Ising network of six spins with a mode that stretches one bond and shortens another

With Pauli matrices X, Y, Z, and no cut-off on the quanta, whose energy is the unit,
H = h + a†a + gV(a + a†), g = 1,
h = 0.25(X₁ + X₂ + X₃ + X₄ + X₅ + X₆) + 0.25(Z₁Z₂ + Z₂Z₃ + Z₂Z₅ + Z₃Z₄ + Z₃Z₆ + Z₄Z₅ + Z₅Z₆),
V = Z₃Z₄ − Z₄Z₅.
Enclose the lowest energy E.

Bounds are rounded outwards (lower ones down, upper ones up). Gaps come from the printed numbers.

h has the lowest level −2.131. With |A|² = A†A, dropping |a + gV|² leaves h − V² ≥ −5.124, where
V² = 2 − 2Z₃Z₅.
The bound ignores the commutators
C = [h, V] = −0.5i(Y₃Z₄ + Z₃Y₄ − Y₄Z₅ − Z₄Y₅),
D = [V, C] = −X₃ − X₅ − 2X₄ + 2Z₃X₄Z₅,
C†C = 1 + 0.5(X₃X₄ − Y₃Y₅ − Z₃Z₅ + X₄X₅).

Eigenstates have ⟨[H, Va]⟩ = ⟨(C − V)a − gV²⟩ = 0. Adding cg times this and its adjoint turns the square into |a + g(1 − c)V − gcC|², and leaves h − g²[(1 + c²)V² − c(1 − c)D + c²C†C]. Its lowest level, a lower bound on E for any c, is at least −5.039 at c = 0.02, −5.000 at 0.03, −4.927 at 0.05, −4.992 at 0.1 and −5.205 at 0.15 (near the best of eleven values tried, 20 ms in all). For c = 0.05 the operator is
h − 1.0025V² + 0.0475D − 0.0025C†C = −2.0075 + 0.25(X₁ + X₂ + X₆) + 0.2025(X₃ + X₅) + 0.155X₄ + 0.25(Z₁Z₂ + Z₂Z₃ + Z₂Z₅ + Z₃Z₄ + Z₃Z₆ + Z₄Z₅ + Z₅Z₆) − 0.00125(X₃X₄ − Y₃Y₅ + X₄X₅) + 2.00625Z₃Z₅ + 0.095Z₃X₄Z₅.

The adiabatic bound works with the coordinate q = (a + a†)/2 instead. The zero-point energy of an oscillator of frequency κ gives a†a ≥ (1 − κ²)q² − (1 − κ)/2, and what is left can be minimized at each q. The lowest level of h + 2qV is concave in q, so it lies above its chords, and its slope is at most 4 in size. At q = 0, ±0.4, …, ±2.4 it is at least −2.131, −2.576, −4.068, −5.646, −7.236, −8.83, −10.427. With κ = 0.05 the worst piece is −0.86 − 3.985q + 0.9975q² − 0.475, at q ≈ 1.997, so E ≥ −5.316. A finer and wider grid gives −5.315 at κ = 0.05, and a coherent state at q = 2 gives E ≤ −4.829.

Ritz gives −2.607 with 1 quantum, −3.328 with 2, −4.215 with 4, −4.771 with 8 and −4.831541 with 16. From below, E ≥ x if every 64×64 pivot Fₙ = h + n − x − (n + 1)g²VFₙ₊₁⁻¹V is positive, where a completed square shows Fₙ ≥ n/2 for large n. With that and Ritz at 33 quanta, E is in [−4.8315525, −4.8315524] (0.2 s). Relative to the shift from h's level (≈ 2.70) the gaps are 11% (square), 3.5% (commutator) and 18% (adiabatic).

uncertified means | h | V² | D | C†C
lowest level at c = 0 | −1.19 | 3.93 | 4.44 | 1.25
at c = 0.05 | −1.17 | 3.95 | 4.39 | 1.22
Ritz state, with ⟨a†a⟩ ≈ 4.0 | −0.86 | 3.99 | 0.29 | 1.55

As g varies, with the lower bounds on the left:
g | square | commutator (c) | adiabatic (κ) | E | coherent state
0.25 | −2.160 | −2.148 (0.25) | −2.191 (0.88) | [−2.141, −2.140] | −2.130
0.5 | −2.398 | −2.286 (0.25) | −2.423 (0.45) | [−2.219, −2.218] | −2.130
0.75 | −3.430 | −3.211 (0.15) | −3.571 (0.1) | [−3.113, −3.112] | −3.098
1 | −5.124 | −4.927 (0.05) | −5.315 (0.05) | [−4.832, −4.831] | −4.829
1.5 | −10.087 | −9.846 (0.03) | −10.316 (0.05) | [−9.819, −9.818] | −9.817
2 | −17.075 | −16.888 (0.02) | −17.314 (0) | [−16.815, −16.814] | −16.813